Raising a lower bound with dressed operators: three S–H σ bonds of the sulfonium ion with its S–H2, S–H3 and S–H4 bonds stretched to 2.50 Å

The sulfonium ion (H₃S⁺, SMILES [SH3+]), with its S–H2, S–H3 and S–H4 bonds stretched from 1.36 to 2.50 Å. We keep 6 electrons in 6 localized RHF/6-31G* orbitals, and freeze the other 12. Filled in the mean field: 1 = σ(S–H2), 2 = σ(S–H3), 3 = σ(S–H4). Empty: 4 = σ*(S–H2), 5 = σ*(S–H3), 6 = σ*(S–H4).

Let a_p and b_p remove an up and a down electron from orbital p, and E_pq = a_p†a_q + b_p†b_q. Then H = Σ h_pq E_pq + ½ Σ (pq|rs) (E_pq E_rs − δ_qr E_ps) is defined by these rounded integrals, with h_pq = h_qp and (pq|rs) = (qp|rs) = (rs|pq). Any others are set to zero. That can drop small repulsion integrals, apart from their mean field, which we add to h. With that and the rounding, this H is only a model of the active space. Energies are in millihartree.
h11 = −2154, h22 = −2154, h33 = −2154, h44 = −1820, h55 = −1820, h66 = −1820, h12 = −24, h13 = −24, h14 = −306, h15 = −7, h16 = −7, h23 = −24, h24 = −7, h25 = −306, h26 = −7, h34 = −7, h35 = −7, h36 = −306, h45 = −3, h46 = −3, h56 = −3
(11|11) = 391, (11|22) = 290, (11|33) = 290, (11|44) = 383, (11|55) = 239, (11|66) = 239, (22|22) = 391, (22|33) = 290, (22|44) = 239, (22|55) = 383, (22|66) = 239, (33|33) = 391, (33|44) = 239, (33|55) = 239, (33|66) = 383, (44|44) = 483, (44|55) = 203, (44|66) = 203, (55|55) = 483, (55|66) = 203, (66|66) = 483
(12|12) = 12, (13|13) = 12, (14|14) = 146, (15|15) = 7, (16|16) = 7, (23|23) = 12, (24|24) = 7, (25|25) = 146, (26|26) = 7, (34|34) = 7, (35|35) = 7, (36|36) = 146, (45|45) = 4, (46|46) = 4, (56|56) = 4
(11|12) = 5, (11|13) = 5, (11|14) = 15, (11|24) = 3, (11|25) = 77, (11|34) = 3, (11|36) = 77, (22|12) = 5, (22|14) = 77, (22|15) = 3, (22|23) = 5, (22|25) = 15, (22|35) = 3, (22|36) = 77, (33|13) = 5, (33|14) = 77, (33|16) = 3, (33|23) = 5, (33|25) = 77, (33|26) = 3, (33|36) = 15, (44|14) = −99, (44|24) = 5, (44|25) = 55, (44|34) = 5, (44|36) = 55, (55|14) = 55, (55|15) = 5, (55|25) = −99, (55|35) = 5, (55|36) = 55, (66|14) = 55, (66|16) = 5, (66|25) = 55, (66|26) = 5, (66|36) = −99
(12|15) = 9, (12|24) = 9, (12|45) = 6, (13|16) = 9, (13|34) = 9, (13|46) = 6, (14|24) = −3, (14|25) = 38, (14|34) = −3, (14|36) = 38, (15|24) = 6, (15|25) = −3, (15|45) = 5, (16|34) = 6, (16|36) = −3, (16|46) = 5, (23|26) = 9, (23|35) = 9, (23|56) = 6, (24|45) = 5, (25|35) = −3, (25|36) = 38, (26|35) = 6, (26|36) = −3, (26|56) = 5, (34|46) = 5, (35|56) = 5

E₀ is the lowest energy of this finite-basis H for 6 electrons with total spin 0. ⟨H⟩ is linear in the moments γ_pq = ⟨E_pq⟩ and Γ(pq|rs) = ⟨E_pq E_rs⟩ − δ_qr γ_ps, the spin-free one- and two-electron reduced density matrices (RDMs). As H is real, we can take the state to be real, with γ_pq = γ_qp and Γ(pq|rs) = Γ(rs|pq) = Γ(qp|sr). Minimizing ⟨H⟩ over all values of the moments that meet a chosen set of necessary conditions is a semidefinite program, and gives a lower bound (the variational 2-RDM method, or bootstrap).

Our operators are the excitations E_pq, the triplet excitations M_pq = √6 b_p†a_q, the singlet pairs S_pq = b_q a_p + b_p a_q, the triplet pairs T_pq = √6 a_q a_p, the hole pairs S† and T†, and c_p = √2 a_p and c†. The square roots only clear fractions. Averaging a state over all directions of its spin leaves γ and Γ unchanged, so we always do so, for trial states too. Then γ and Γ determine the averages of our operators' products. Normal ordering gives
⟨M_pq†M_rs⟩ = 3δ_pr γ_qs − Γ(qp|rs) − 2Γ(qs|rp)
⟨S_pq†S_rs⟩ = Γ(pr|qs) + Γ(ps|qr)
⟨c_p†c_q⟩ = γ_pq
For holes, replace γ_pq by 2δ_pq − γ_pq, and add 2δ_pq w_rs + 2δ_rs w_pq − δ_ps w_rq − δ_rq w_ps to each Γ(pq|rs), where w = δ − γ.

The N-representability conditions that we impose are:
- Sum rules, two for the number of electrons and one for the total spin: Σ γ_pp = 6, Σ_r Γ(pq|rr) = 5γ_pq and Σ_r Γ(pr|rq) = −γ_pq.
- Box bounds: 0 ≤ γ_pp ≤ 2, 0 ≤ Γ(pp|qq) ≤ 4, and any other γ is within ±1 and Γ within ±2.
- ⟨A†A⟩ ≥ 0 for each single operator A above.
- The square O†O has ⟨O†O⟩ ≥ 0 for every real combination O of the operators in a chosen basis, so that their moment matrix ⟨A†B⟩ is positive semidefinite. It has a block for each type of operator, and the constant 1 counts as type E. Complete blocks give the P (S, T), Q (S†, T†) and G (E, M) conditions.

This H is small enough to diagonalize, so we do that first. To make a trial state, we take the main kets of the exact lowest state, and optimize and round their amplitudes. This trial state, which we don't normalize, gives an upper bound. In its kets, pq creates the singlet pair a_p†b_q† + a_q†b_p†, and pp creates a_p†b_p†.
ψ = 100|11 22 33⟩ − 37|11 22 66⟩ − 37|11 33 55⟩ − 37|22 33 44⟩ + 13|11 55 66⟩ + 13|22 44 66⟩ + 13|33 44 55⟩ − 9|11 22 36⟩ + 9|11 23 56⟩ − 9|11 25 33⟩ + 9|12 33 45⟩ + 9|13 22 46⟩ − 9|14 22 33⟩ − 5|44 55 66⟩ + 3|11 25 36⟩ − 3|12 45 66⟩ − 3|13 46 55⟩ + 3|14 22 36⟩ + 3|14 25 33⟩ − 3|23 44 56⟩ + 2|11 25 66⟩ + 2|11 36 55⟩ + 2|14 22 66⟩ + 2|14 33 55⟩ + 2|22 36 44⟩ + 2|25 33 44⟩ − |11 23 55⟩ − |11 23 66⟩ − |12 33 44⟩ − |12 33 55⟩ − |13 22 44⟩ − |13 22 66⟩ + |14 25 36⟩
Its energy is U ≈ −8518.466, and its correlation energy, counted from its first ket, is 175. The orbitals hold 1.73, 1.73, 1.73, 0.27, 0.27 and 0.27 electrons. By the gap we mean U minus the lower bound, and by a gain or loss a rise or fall of the lower bound. We also solve with complete blocks beforehand, and use that bound and E₀ to judge our progress and decide when to stop.

We start with the operators that come nearest to annihilating ψ, those whose ⟨A†A⟩ in ψ is under 0.1 times its average over all states with this number and spin:
Block E: E15, E16, E24, E26, E34, E35
Block M: M15, M16, M24, M26, M34, M35
Block S: S14, S25, S36
Block S†: S14†, S25†, S36†
Block T: T14, T25, T36, T45, T46, T56
Block T†: T12†, T13†, T14†, T23†, T25†, T36†
The bound is then −14590.

The solver's cost grows with the size of the moment matrix, so here we add dressed operators: fixed combinations of up to 8 terms, each of which takes only one row. To find candidates, we take the matrix that each block would have if it were complete, as 1 − θ times its value at the minimizer plus θ times its value in ψ. We search it for small submatrices with a negative eigenvalue, and round the lowest eigenvectors of the most promising. There are three ways to use each: imposing only its own square, adding it to the basis as one operator, so that it can mix with the others in its block, and adding each of its terms separately. Each way includes the one before. At each step we try each candidate as one operator, and keep the one that gains most. Afterwards we compare the three ways for the winner and a random sample of the others. Choices are made before rounding, and ties or very near ties are broken arbitrarily. Gains, losses and computed bounds follow from the rounded gaps, so a very small gain or loss shows as zero. Moments, matrix entries, weights and other diagnostics are each rounded from unrounded values, so they can disagree in the last digits, or show as zero when small. Numbers are computed in floating point unless they are called proved. Proved bounds are rounded outwards, and the windows between them come from the printed numbers. By the minimizer we mean the optimal moments, taken near their analytic centre if they aren't unique.

The dual solution is a certificate: it writes ⟨H⟩ as the bound plus nonnegative terms, such as weighted squares. A term's slack is its value in ψ, so the slacks add up to the gap and show where the bound, or ψ, falls short. In a tight certificate, an operator's square can therefore have a large weight only if the operator nearly annihilates ψ. A certificate's split into squares isn't unique, so squares that we quote in different places can come from different splits.

Step 1. The gap is 6072. We try 33 candidates, and show 6.
The off-diagonal moments that lower the minimizer's energy most, relative to ψ, are γ14 = 0.80 (−0.08 in ψ; coefficient −612 in ⟨H⟩, counting every term with this moment), γ25 = 0.80 (−0.08 in ψ; coefficient −612 in ⟨H⟩), γ36 = 0.80 (−0.08 in ψ; coefficient −612 in ⟨H⟩) and Γ(14|44) = 2 (0.05 in ψ; coefficient −198 in ⟨H⟩).
The minimizer has Γ(26|66) = −2 (0.00 in ψ; coefficient 10 in ⟨H⟩) and Γ(22|36) = −2 (−0.14 in ψ; coefficient 154 in ⟨H⟩). For A = M23, B = M26 and C = M66,
⟨A†A⟩ = 3γ33 − 2Γ(22|33) − Γ(23|32) = 1.35
⟨A†B⟩ = 3γ36 − 2Γ(22|36) − Γ(23|62) = 8.40, ⟨B†B⟩ = 3γ66 − 2Γ(22|66) − Γ(26|62) = 0.56
⟨A†C⟩ = −Γ(23|66) − 2Γ(26|63) = −6, ⟨B†C⟩ = −3Γ(26|66) = 6, ⟨C†C⟩ = 3γ66 − 3Γ(66|66) = 2.86
So O = A − B + 0.8C has ⟨O†O⟩ = −32, against 0.8 in ψ.
θ | O | ⟨O†O⟩ | in ψ | gain from its square | as one operator | as separate terms
0.7 | E14 + E25 + E36 + 0.9 E41 + 0.9 E63 + 0.8 E52 − 0.7 E44 − 0.7 E66 | −83 | 1.9 | 986 | 986 | 2784
0 | M31 − M34 − 0.8 M41 | −33 | 4.0 | 34 | 39 | 153
0 | M23 − M26 + 0.8 M66 | −32 | 0.8 | 74 | 77 | 178
0 | S11 + S22 + S33 + S44 + S55 + S66 | −119 | 4.1 | 170 | 290 | 3856
0 | S36 − S66 | −8.0 | 0.28 | 637 | 705 | 705
0 | c3† + 0.9 c1† + 0.9 c2† + 0.7 c6† | −4.5 | 1.6 | 22 | 22 | 23
We keep E14 + E25 + E36 + 0.9 E41 + 0.9 E63 + 0.8 E52 − 0.7 E44 − 0.7 E66. To see why E25 and E52 go together, note that E25|11 33 55⟩ = E52|11 22 33⟩. These kets have amplitudes −37 and 100 in ψ, so they cancel in E25 + 0.37 E52. Its square averages to 0.034 in ψ, against 0.25 for E25 alone.

Step 2. The gap is 5086. We try 31 candidates, and show 5.
Terms with most slack, taking at most one from each block: 332(2 − Γ(25|55)) has 649; 268(2 − Γ(14|44)) has 523; 268(2 − Γ(36|66)) has 523.
The minimizer has γ45 = 1 (0.00 in ψ; coefficient −6 in ⟨H⟩), γ46 = 1 (0.00 in ψ; coefficient −6 in ⟨H⟩), γ56 = 1 (0.00 in ψ; coefficient −6 in ⟨H⟩), γ44 = 1, γ55 = 1 and γ66 = 1. For O = c4† + c5† + c6†,
⟨O†O⟩ = [2 − γ44] + [2 − γ55] + [2 − γ66] − 2γ45 − 2γ46 − 2γ56 = 1.00 + 1.00 + 1.00 − 2.00 − 2.00 − 2.00 = −3.00, against 5.2 in ψ.
θ | O | ⟨O†O⟩ | in ψ | gain from its square | as one operator | as separate terms
0 | M24 − 0.9 M51 + 0.8 M14 − 0.8 M25 − 0.8 M53 − 0.7 M52 + 0.6 M26 | −80 | 10 | 2 | 9 | 291
0.7 | S22† − 0.9 S25† + 0.8 S55† + 0.6 S14† | −33 | 0.5 | 468 | 787 | 904
0 | T13 − 0.7 T12 − 0.7 T23 − 0.7 T46 + 0.3 T56 | −14 | 8.6 | 0 | 1 | 6
0.7 | T16 + 0.9 T34 − 0.8 T24 + 0.8 T45 − 0.7 T15 | −19 | 1.3 | 0 | 0 | 18
0 | c4† + c5† + c6† | −3.0 | 5.2 | 8 | 8 | 8
We keep S22† − 0.9 S25† + 0.8 S55† + 0.6 S14†. Note that S22†|11 33 55⟩ = S55†|11 22 33⟩. These kets have amplitudes −37 and 100 in ψ, so they cancel in S22† + 0.37 S55†. Its square averages to 0.0038 in ψ, against 0.44 for S22† alone.

Step 3. The gap is 4299. We try 30 candidates, and show 5.
Off the diagonal, the energy is lowered most by γ25 = 1 (−0.08 in ψ; coefficient −612 in ⟨H⟩), Γ(14|44) = 2 (0.05 in ψ; coefficient −198 in ⟨H⟩) and Γ(25|55) = 2 (0.05 in ψ; coefficient −198 in ⟨H⟩).
The minimizer has Γ(12|12) = −2 (0.00 in ψ; coefficient 12 in ⟨H⟩) and Γ(13|13) = −2 (0.00 in ψ; coefficient 12 in ⟨H⟩). For A = S11†, B = S22†, C = S33† and D = S44†,
⟨A†A⟩ = 4 − 4γ11 + 2Γ(11|11) = 0
⟨A†B⟩ = 2Γ(12|12) = −4, ⟨B†B⟩ = 4 − 4γ22 + 2Γ(22|22) = 0
⟨A†C⟩ = 2Γ(13|13) = −4, ⟨B†C⟩ = 2Γ(23|23) = −4, ⟨C†C⟩ = 4 − 4γ33 + 2Γ(33|33) = 0
⟨A†D⟩ = 2Γ(14|14) = −4, ⟨B†D⟩ = 2Γ(24|24) = −4, ⟨C†D⟩ = 2Γ(34|34) = −4, ⟨D†D⟩ = 4 − 4γ44 + 2Γ(44|44) = 0
So O = A + B + C + D has ⟨O†O⟩ = −48, against 2.3 in ψ.
θ | O | ⟨O†O⟩ | in ψ | gain from its square | as one operator | as separate terms
0 | E55 + 0.9 E15 + 0.9 E51 − 0.8 E25 − 0.8 E52 | −29 | 2.2 | 68 | 174 | 602
0.7 | E26 − E36 + 0.8 E14 + 0.8 E66 − 0.7 E63 | −26 | 0.7 | 64 | 189 | 700
0 | S11† + S22† + S33† + S44† | −48 | 2.3 | 104 | 245 | 1421
0 | S33† − S36† + S66† | −24 | 1.1 | 565 | 744 | 898
0.7 | T16† + T34† + 0.5 T14† + 0.5 T36† | −12 | 0.9 | 24 | 24 | 32
We keep S33† − S36† + S66†.

Step 4. The gap is 3555. We try 31 candidates, and show 5.
Terms with most slack: 268(2 − Γ(14|44)) has 523; 257(2 − Γ(25|55)) has 502.
The minimizer has γ56 = 1 (0.00 in ψ; coefficient −6 in ⟨H⟩), γ25 = 1 (−0.08 in ψ; coefficient −612 in ⟨H⟩), γ36 = 1 (−0.08 in ψ; coefficient −612 in ⟨H⟩), γ22 = 2, γ23 = 0.40, γ26 = 0, γ33 = 2, γ35 = 0, γ55 = 0 and γ66 = 0. For O = c5 − c6 − 0.3 c2 + 0.3 c3,
⟨O†O⟩ = γ55 + γ66 + 0.09γ22 + 0.09γ33 − 2γ56 − 0.6γ25 + 0.6γ35 + 0.6γ26 − 0.6γ36 − 0.18γ23 = 0.36 (diagonal) − 3.27 (cross terms) = −2.91, against 0.95 in ψ.
θ | O | ⟨O†O⟩ | in ψ | gain from its square | as one operator | as separate terms
0.7 | E14 − 0.9 E36 − 0.8 E24 − 0.8 E44 + 0.8 E66 + 0.7 E41 − 0.7 E63 − 0.6 E42 | −58 | 1.5 | 76 | 156 | 1342
0 | S14 − S44 | −8.0 | 0.28 | 536 | 576 | 576
0.7 | S44 − 0.9 S14 + 0.6 S55 + 0.5 S11 + 0.5 S34 + 0.5 S66 − 0.4 S12 | −46 | 0.7 | 81 | 113 | 2049
0.7 | T16† + T34† + 0.5 T14† + 0.5 T36† | −12 | 0.9 | 25 | 25 | 34
0 | c5 − c6 − 0.3 c2 + 0.3 c3 | −2.9 | 0.95 | 9 | 9 | 51
We keep S14 − S44.

Step 5. The gap is 2979. We try 31 candidates, and show 6.
Slack in each block or other part of the certificate, leaving out any that rounds to zero: box bounds 2800, single operators 64, E 44, M 3, S 19, S† 44, T 1, T† 4.
Off the diagonal, the energy is lowered most by γ25 = 1 (−0.08 in ψ; coefficient −612 in ⟨H⟩), γ36 = 1 (−0.08 in ψ; coefficient −612 in ⟨H⟩) and Γ(25|55) = 2 (0.05 in ψ; coefficient −198 in ⟨H⟩).
The minimizer has Γ(25|55) = 2 (0.05 in ψ; coefficient −198 in ⟨H⟩), Γ(22|55) = 0, Γ(25|52) = 0 and Γ(55|55) = 0. For O = S25 − S55,
⟨O†O⟩ = [Γ(22|55) + Γ(25|52)] + 2Γ(55|55) − 4Γ(25|55) = 0.00 + 0.00 − 8.00 = −8.00, against 0.28 in ψ.
θ | O | ⟨O†O⟩ | in ψ | gain from its square | as one operator | as separate terms
0 | E25 − E55 | −4.0 | 0.65 | 174 | 305 | 376
0 | M11 − 0.9 M12 + 0.9 M14 | −36 | 1.5 | 42 | 68 | 283
0 | S25 − S55 | −8.0 | 0.28 | 515 | 540 | 540
0 | S36 − S66 + 0.9 S23 + 0.7 S22 | −34 | 3.1 | 42 | 78 | 444
0 | S11† + S13† + 0.9 S33† + 0.8 S36† | −41 | 0.7 | 105 | 142 | 577
0 | T16 + T34 | −8.0 | 0.86 | 16 | 25 | 44
We keep S25 − S55.

Step 6. The gap is 2439. We try 29 candidates, and show 5.
Terms with most slack: 169(2 − Γ(36|66)) has 330; 99(2 − Γ(11|14)) has 210; 106(2 + Γ(14|14)) has 148.
The minimizer has Γ(36|66) = 2 (0.05 in ψ; coefficient −198 in ⟨H⟩), Γ(33|66) = 0, Γ(36|63) = 0 and Γ(66|66) = 0. For O = S36 − S66,
⟨O†O⟩ = [Γ(33|66) + Γ(36|63)] + 2Γ(66|66) − 4Γ(36|66) = 0.00 + 0.00 − 8.00 = −8.00, against 0.28 in ψ.
θ | O | ⟨O†O⟩ | in ψ | gain from its square | as one operator | as separate terms
0 | E66 − 0.7 E63 | −3.2 | 1.4 | 234 | 303 | 336
0 | S36 − S66 | −8.0 | 0.28 | 339 | 385 | 385
0 | S13† + 0.9 S11† + 0.9 S33† | −24 | 0.7 | 73 | 139 | 568
0.7 | T34† + 0.9 T16† + 0.5 T36† + 0.4 T14† − 0.2 T46† | −12 | 1.0 | 23 | 35 | 97
0 | c5 − c6 − 0.3 c2 + 0.3 c3 | −2.9 | 0.95 | 9 | 9 | 50
We keep S36 − S66.

Step 7. The gap is 2054. We try 30 candidates, and show 6.
Off the diagonal, the energy is lowered most by γ25 = 1 (−0.08 in ψ; coefficient −612 in ⟨H⟩), γ36 = 1 (−0.08 in ψ; coefficient −612 in ⟨H⟩) and Γ(14|22) = −2 (−0.14 in ψ; coefficient 154 in ⟨H⟩).
The minimizer has Γ(14|14) = −2 (−0.61 in ψ; coefficient 146 in ⟨H⟩), Γ(11|11) = 2 and Γ(44|44) = 0. For O = S44 + 0.6 S11,
⟨O†O⟩ = 2Γ(44|44) + 0.72Γ(11|11) + 2.4Γ(14|14) = 0.00 + 1.44 − 4.80 = −3.36, against 0.19 in ψ.
θ | O | ⟨O†O⟩ | in ψ | gain from its square | as one operator | as separate terms
0 | M11 + M14 | −14 | 1.2 | 199 | 199 | 267
0 | S66 − 0.8 S23 − 0.7 S22 | −13 | 3.0 | 18 | 34 | 158
0 | S44 + 0.6 S11 | −3.4 | 0.19 | 69 | 471 | 471
0.7 | T16 + 0.7 T34 − 0.5 T15 − 0.4 T35 + 0.4 T46 − 0.2 T13 | −14 | 1.2 | 2 | 7 | 89
0 | T16† + T34† | −8.0 | 0.86 | 16 | 26 | 43
0.7 | T34† + 0.9 T16† + 0.5 T36† + 0.4 T14† − 0.2 T46† | −12 | 1.0 | 22 | 35 | 95
We keep S44 + 0.6 S11. Note that S44|22 33 44⟩ = S11|11 22 33⟩. These kets have amplitudes −37 and 100 in ψ, so they cancel in S44 + 0.37 S11. Its square averages to 0.0047 in ψ, against 0.45 for S44 alone.

Step 8. The gap is 1583. We try 30 candidates, and show 5.
Terms with most slack: 45(2 + Γ(14|66)) has 91; 44(2 − Γ(36|55)) has 88.
The minimizer has γ13 = 0.41 (0.01 in ψ; coefficient −48 in ⟨H⟩), γ23 = 0.44 (0.01 in ψ; coefficient −48 in ⟨H⟩), γ12 = 0.41 (0.01 in ψ; coefficient −48 in ⟨H⟩), γ11 = 1.96, γ22 = 1.86 and γ33 = 1.93. For O = c1† + c3† + 0.9 c2†,
⟨O†O⟩ = [2 − γ11] + [2 − γ33] + 0.81[2 − γ22] − 2γ13 − 1.8γ12 − 1.8γ23 = 0.04 + 0.07 + 0.11 − 0.82 − 0.74 − 0.79 = −2.13, against 0.71 in ψ.
θ | O | ⟨O†O⟩ | in ψ | gain from its square | as one operator | as separate terms
0.7 | E14 − E36 + 0.9 E26 + 0.8 E16 − 0.8 E63 + 0.8 E66 + 0.7 E41 + 0.5 E33 | −50 | 1.9 | 62 | 103 | 416
0 | S22 + 0.9 S23 + 0.8 S33 + 0.7 S56 + 0.6 S44 − 0.6 S66 + 0.5 S11 | −45 | 8.1 | 10 | 17 | 382
0 | S22† + S33† + 0.9 S23† + 0.6 S11† + 0.5 S44† + 0.5 S56† | −49 | 1.3 | 37 | 38 | 484
0 | c5 − c6 | −1.9 | 0.55 | 6 | 6 | 6
0 | c1† + c3† + 0.9 c2† | −2.1 | 0.71 | 35 | 35 | 36
We keep E14 − E36 + 0.9 E26 + 0.8 E16 − 0.8 E63 + 0.8 E66 + 0.7 E41 + 0.5 E33. The sum E33 + E66 counts the electrons in σ(S–H4) and σ*(S–H4) together, and that number fluctuates much less than its parts: its variance is 0.0005 in ψ, against 0.42 for E33 alone.

Step 9. The gap is 1480. We try 33 candidates, and show 5.
Slack by part: box bounds 1286, single operators 33, E 74, M 2, S 42, S† 38, T 1, T† 4.
Off the diagonal, the energy is lowered most by γ25 = 1 (−0.08 in ψ; coefficient −612 in ⟨H⟩), γ36 = 0.84 (−0.08 in ψ; coefficient −612 in ⟨H⟩), Γ(14|22) = −2 (−0.14 in ψ; coefficient 154 in ⟨H⟩) and Γ(14|33) = −2 (−0.14 in ψ; coefficient 154 in ⟨H⟩).
The minimizer has Γ(12|12) = −2 (0.00 in ψ; coefficient 12 in ⟨H⟩) and Γ(13|13) = −2 (0.00 in ψ; coefficient 12 in ⟨H⟩). For A = S11†, B = S22† and C = S33†,
⟨A†A⟩ = 4 − 4γ11 + 2Γ(11|11) = 0
⟨A†B⟩ = 2Γ(12|12) = −4, ⟨B†B⟩ = 4 − 4γ22 + 2Γ(22|22) = 0.15
⟨A†C⟩ = 2Γ(13|13) = −4, ⟨B†C⟩ = 2Γ(23|23) = −4, ⟨C†C⟩ = 4 − 4γ33 + 2Γ(33|33) = 0.01
So O = A + B + C has ⟨O†O⟩ = −24, against 1.3 in ψ.
θ | O | ⟨O†O⟩ | in ψ | gain from its square | as one operator | as separate terms
0 | E25 − 0.9 E14 + 0.9 E16 + 0.8 E43 − 0.6 E22 − 0.6 E36 + 0.5 E34 | −39 | 2.4 | 28 | 66 | 423
0 | E55 − 0.9 E14 − 0.9 E36 − 0.7 E41 − 0.7 E63 | −22 | 1.1 | 185 | 252 | 434
0.7 | S45 − S55 − 0.7 S15 − 0.7 S35 + 0.7 S56 + 0.5 S12 + 0.5 S23 | −51 | 1.2 | 8 | 28 | 207
0 | S11† + S22† + S33† | −24 | 1.3 | 41 | 93 | 195
0.7 | T24 − 0.9 T26 + 0.7 T15 − 0.7 T35 − 0.4 T14 + 0.4 T46 | −27 | 1.3 | 10 | 16 | 44
We keep E55 − 0.9 E14 − 0.9 E36 − 0.7 E41 − 0.7 E63. Note that E36|11 22 66⟩ = E63|11 22 33⟩. These kets have amplitudes −37 and 100 in ψ, so they cancel in E36 + 0.37 E63. Its square averages to 0.034 in ψ, against 0.25 for E36 alone.

Step 10. The gap is 1228. We try 34 candidates, and show 6.
The minimizer has γ14 = −1 (−0.08 in ψ; coefficient −612 in ⟨H⟩), Γ(11|14) = 0.77 (−0.12 in ψ; coefficient 30 in ⟨H⟩), γ11 = 1.76, γ44 = 0.56, Γ(11|11) = 1.52, Γ(11|44) = 0.87 and Γ(14|41) = −0.07. For O = S11† − 0.9 S14†,
⟨O†O⟩ = [4 − 4γ11 + 2Γ(11|11)] + 0.81[2 − γ11 − γ44 + Γ(11|44) + Γ(14|41)] − 1.8[2Γ(11|14) − 2γ14] = 0.00 + 0.39 − 6.37 = −5.98, against 0.64 in ψ.
θ | O | ⟨O†O⟩ | in ψ | gain from its square | as one operator | as separate terms
0.7 | E25 − 0.8 E22 + 0.8 E34 − 0.7 E15 − 0.7 E35 + 0.7 E52 + 0.6 E11 + 0.6 E43 | −40 | 1.5 | 49 | 91 | 342
0.7 | S55 − 0.8 S45 + 0.6 S35 − 0.6 S56 − 0.5 S12 + 0.5 S15 − 0.5 S23 | −36 | 1.1 | 5 | 27 | 202
0 | S11† − 0.9 S14† | −6.0 | 0.64 | 82 | 134 | 134
0.7 | T25† + 0.9 T15† + 0.8 T35† | −12 | 1.0 | 24 | 28 | 28
0.7 | c6 − 0.9 c4 − 0.3 c1 | −2.0 | 0.61 | 6 | 6 | 8
0 | c2† + 0.9 c1† + 0.9 c3† + 0.7 c6† + 0.4 c5† | −8.4 | 1.9 | 38 | 38 | 69
We keep S11† − 0.9 S14†.

Step 11. The gap is 1094. We try 32 candidates, and show 5.
Terms with most slack: 82(1 − γ25) has 88; the square of E36 + 0.85 E63 − 0.56 E66 + 0.51 E25 + … with weight 47 has 59; 15(2 + Γ(14|22)) has 28.
Off the diagonal, the energy is lowered most by γ25 = 1 (−0.08 in ψ; coefficient −612 in ⟨H⟩), γ36 = 0.71 (−0.08 in ψ; coefficient −612 in ⟨H⟩) and Γ(14|22) = −2 (−0.14 in ψ; coefficient 154 in ⟨H⟩).
The minimizer has Γ(22|25) = 2 (−0.12 in ψ; coefficient 30 in ⟨H⟩), Γ(22|22) = 1.53, Γ(22|55) = 0.04 and Γ(25|52) = 0.04. For O = S25 − 0.7 S22,
⟨O†O⟩ = [Γ(22|55) + Γ(25|52)] + 0.98Γ(22|22) − 2.8Γ(22|25) = 0.08 + 1.50 − 5.60 = −4.02, against 2.0 in ψ.
θ | O | ⟨O†O⟩ | in ψ | gain from its square | as one operator | as separate terms
0.7 | E16 − 0.9 E14 + 0.8 E25 − 0.7 E36 + 0.7 E43 − 0.6 E55 − 0.5 E35 | −35 | 1.1 | 13 | 38 | 223
0 | S15 − S25 + S35 + S55 | −32 | 0.7 | 87 | 102 | 102
0 | S25 − 0.7 S22 | −4.0 | 2.0 | 53 | 138 | 138
0.7 | S23† + 0.9 S22† − 0.6 S24† + 0.6 S33† + 0.5 S56† + 0.4 S45† | −36 | 1.0 | 17 | 18 | 168
0 | T26 + 0.9 T35 − 0.7 T24 | −13 | 1.1 | 7 | 10 | 17
We keep S25 − 0.7 S22.

Step 12. The gap is 956. We try 34 candidates, and show 5.
θ | O | ⟨O†O⟩ | in ψ | gain from its square | as one operator | as separate terms
0.7 | M15 + M35 − 0.9 M55 − 0.8 M22 + 0.8 M25 − 0.8 M42 − 0.6 M62 | −123 | 4.4 | 79 | 91 | 154
0 | M15 − M22 − M42 − M55 + 0.9 M35 | −86 | 4.3 | 47 | 52 | 98
0 | S23 + 0.9 S22 + 0.9 S56 + 0.8 S45 − 0.8 S55 − 0.7 S24 + 0.7 S33 | −58 | 7.7 | 6 | 8 | 129
0 | S22† + 0.9 S23† − 0.7 S24† + 0.7 S56† + 0.6 S33† + 0.6 S45† | −46 | 1.6 | 16 | 16 | 143
0.7 | T25† + T35† + 0.5 T15† + 0.5 T26† − 0.3 T56† | −17 | 1.2 | 11 | 17 | 52
We keep M15 + M35 − 0.9 M55 − 0.8 M22 + 0.8 M25 − 0.8 M42 − 0.6 M62.

With 12 dressed operators, the bound is −9383 and the gap is 865. We stop here to keep the program small. The operators' squares alone would leave a gap of 2054, and their separate terms (25 new operators) would leave 581.
For comparison, a greedy search with up to 12 plain operators picks these, with the gap after each: S44 → 5367; S55 → 4654; S66 → 3933; S11, S22 and S33 → 2216; E14, E25, E36 and E52 → 1440; E41 → 1257; E33 → 1129.

Completing every block, which gives all of P, Q and G, would leave a gap of 10.01. Adding the T1 and T2 conditions as well, ⟨O†O + OO†⟩ ≥ 0 for every cubic O, would leave 2.448.

The sum-of-squares certificate for the conditions that we chose, rounded to rational numbers and verified in exact arithmetic, proves E₀ ≥ −9384. These are some of its main squares:
weight | operator | slack
85 | S14 − 0.73 S44 + 0.21 S36 + 0.14 S25 + … | 6
75 | S25 − 0.95 S55 − 0.25 S22 − 0.04 S36 + … | 1
46 | S36† − 0.6 S33† − 0.6 S66† − 0.16 S14† + … | 17
33 | S25† − 0.67 S22† − 0.53 S55† − 0.15 S36† + … | 6
10 | S25 + 0.74 S36 + 0.16 S22 + … | 1
2.6 | M15 + 0.45 M35 − 0.41 M55 − 0.36 M22 + … | 2
Note that S55|11 33 55⟩ = S22|11 22 33⟩. These kets have amplitudes −37 and 100 in ψ, so they cancel in S55 + 0.37 S22. Its square averages to 0.0047 in ψ, against 0.45 for S55 alone.

With the trial state, we have proved −9384 ≤ E₀ ≤ −8518, a window of 866, or 4.9 times ψ's correlation energy. Our earlier diagonalization gave E₀ ≈ −8520, so the lower bound is off by 864 and the upper by 2.